Relaxation of a shock in a biased exclusion process with up to 4 particles a site

A particle hops from a site with a to a neighbour with b at rate u(a)v(b) times 16/17 to the right and 1/17 to the left, where u(1…4) = 1, 1, 1, 1 and v(0…3) = 1, 1, 1, 1. Detailed balance makes minus the generator similar to a symmetric H = Σhᵢ on the infinite chain. Bound Δ, the infimum of its positive spectrum over finite changes to the empty chain, the full chain and the kink that is empty on the left and full on the right.

All bounds are rounded outwards (lower ones down, upper ones up). The percentage width comes from the printed bounds, as does the percentage after “at least”, which is rounded down.

By occupations, minus the generator has these nonzero blocks on one bond:
01 10 (and 1 more with this spectrum): [[1,−1], [−16,16]]/17, eigenvalues 0, 1
02 11 20 (and 1 more with this spectrum): [[1,−1,0], [−16,17,−1], [0,−16,16]]/17, eigenvalues 0, 13/17, 21/17
03 12 21 30 (and 1 more with this spectrum): [[1,−1,0,0], [−16,17,−1,0], [0,−16,17,−1], [0,0,−16,16]]/17, characteristic polynomial x(x − 1)(289x² − 578x + 257), eigenvalues 0, (17 − 4√2)/17, 1, (17 + 4√2)/17
04 13 22 31 40: [[1,−1,0,0,0], [−16,17,−1,0,0], [0,−16,17,−1,0], [0,0,−16,17,−1], [0,0,0,−16,16]]/17, characteristic polynomial x(289x² − 510x + 205)(289x² − 646x + 341), eigenvalues 0, (15 − 2√5)/17, (19 − 2√5)/17, (15 + 2√5)/17, (19 + 2√5)/17
The largest eigenvalue of any block is at most 7/5. The slowest blocks on two bonds are
002 011 020 101 110 200 (and 1 more with this spectrum): [[1,−1,0,0,0,0], [−16,18,−1,−1,0,0], [0,−16,17,0,−1,0], [0,−16,0,17,−1,0], [0,0,−16,−16,33,−1], [0,0,0,0,−16,16]]/17, characteristic polynomial x(x − 1)(289x² − 578x + 257)(289x² − 867x + 546), eigenvalues 0, (17 − 4√2)/17, (51 − √417)/34, 1, (17 + 4√2)/17, …
3 particles (and 1 more with this spectrum): characteristic polynomial x(289x² − 510x + 205)(289x² − 646x + 341)(289x² − 867x + 562)(289x³ − 1445x² + 2232x − 1028), eigenvalues 0, (15 − 2√5)/17, 0.843, (19 − 2√5)/17, (51 − √353)/34, …
4 particles (and 1 more with this spectrum): eigenvalues 0, (17 − 4√3)/17, 13/17, 0.817, 0.895, …
5 particles (and 1 more with this spectrum): eigenvalues 0, 0.660, 0.811, 0.869, 0.889, …
6 particles: eigenvalues 0, 0.742, 0.758, 0.830, 0.859, …

Upper bounds. A lone particle or hole has the band w(1 − (8/17)cos k), with w = 1, so Δ ≤ 9/17. A kink's sector has exactly one zero mode, so by min–max the second level of any truncation is at least Δ. The configurations …0044…, …001344…, …0010344…, …002244…, …0014344… give [[1,−1,0,0,0], [−16,19,−1,−1,−1], [0,−16,19,0,0], [0,−16,0,19,0], [0,−16,0,0,19]]/17, whose lowest level is about 0.00159 and whose second is at most 0.749. A droplet, a few particles in the empty chain or holes in the full one, has no zero mode, so its first level counts. It is taken up to translation, at k = 0. Keeping more and more configurations, and leaving out sectors that repeat a last bound:
sector of | configurations kept | Δ ≤ | seconds, including any abandoned larger truncations
…0044… | 5, 23, 226 | 0.749, 0.544, 0.5125 | 0.6
…00144… | 7, 29, 272 | 0.796, 0.598, 0.552 | 0.7
…00244… | 8, 32, 290 | 0.769, 0.617, 0.558 | 0.9
…00200… | 3, 5, 9, 15, 31 | 0.786, 0.779, 0.779, 0.779, 0.779 | 0.05
…00300… | 6, 15, 45, 120, 496 | 0.858, 0.856, 0.856, 0.856, 0.856 | 1
…00400… | 7, 22, 95, 372 | 0.880, 0.876, 0.876, 0.876 | 1
…004100… | 12, 45, 238 | 0.967, 0.907, 0.907 | 1

Lower bounds. Let εₘ be the least nonzero level of m consecutive terms with open ends. Terms more than 1 apart commute, so their products are ≥ 0, and ‖h‖ ≤ 7/5. Squaring the block and adding its translates, as Knabe did, then gives Δ ≥ (mεₘ − 7/5)/(m − 1). Gosset and Mozgunov's weights j(m + 1 − j) on the terms give (25/21)(ε₄ − 7/25) at m = 4. More flexibly, a semidefinite program makes Σᵢⱼhᵢhⱼ/(m − |i − j|) − γΣhᵢ/m + Y⊗1 − 1⊗Y ≥ 0 on the block, where Y acts on the excited states of m − 1 terms, within each class of strings that they connect. Over all translates Y cancels and only distant products are missing, so H² ≥ γH and Δ ≥ γ.
m | largest matrix | εₘ ≥ | particles in it | Knabe | Gosset–Mozgunov | unknowns in Y | γ | seconds
2 | 19 | 0.5924 | 4 | none | none | 30 | 0.5068 | 0.07
3 | 85 | 0.5592 | 8 | 0.1388 | 0.193 | 813 | 0.5107 | 0.9
4 | 381 | 0.5444 | 8 | 0.2592 | 0.314 | – | not run | 0.4

What mattered at m = 3. Each version of that inequality is limited by a worst block state (uncertified), whose products at distance 0, 1, … add up to about the best γ, in units of its energy. With Y = 0 it has 18, 64, 18% of its energy on successive terms, whereas Y forces equal shares.
version | % of its energy in the leading parts of h, by particles n on the bond | products by distance | γ
Y = 0 | n = 4: 62, n = 1: 16, n = 7: 16, n = 2: 2, the rest: 4 | 0.832, −0.381, 0.002 | 0.452
no products beyond distance 1 | n = 4: 40, n = 1: 28, n = 7: 28, n = 2: 1, the rest: 3 | 0.877, −0.370 | 0.5071
full | n = 4: 38, n = 1: 29, n = 7: 29, n = 2: 1, the rest: 3 | 0.879, −0.369, 0.001 | 0.5107

So 0.5107 ≤ Δ ≤ 0.5125, a width of 0.35% of the upper bound. The sector of …0044… therefore has a level at least 3.1% below the lone particle's and hole's bands.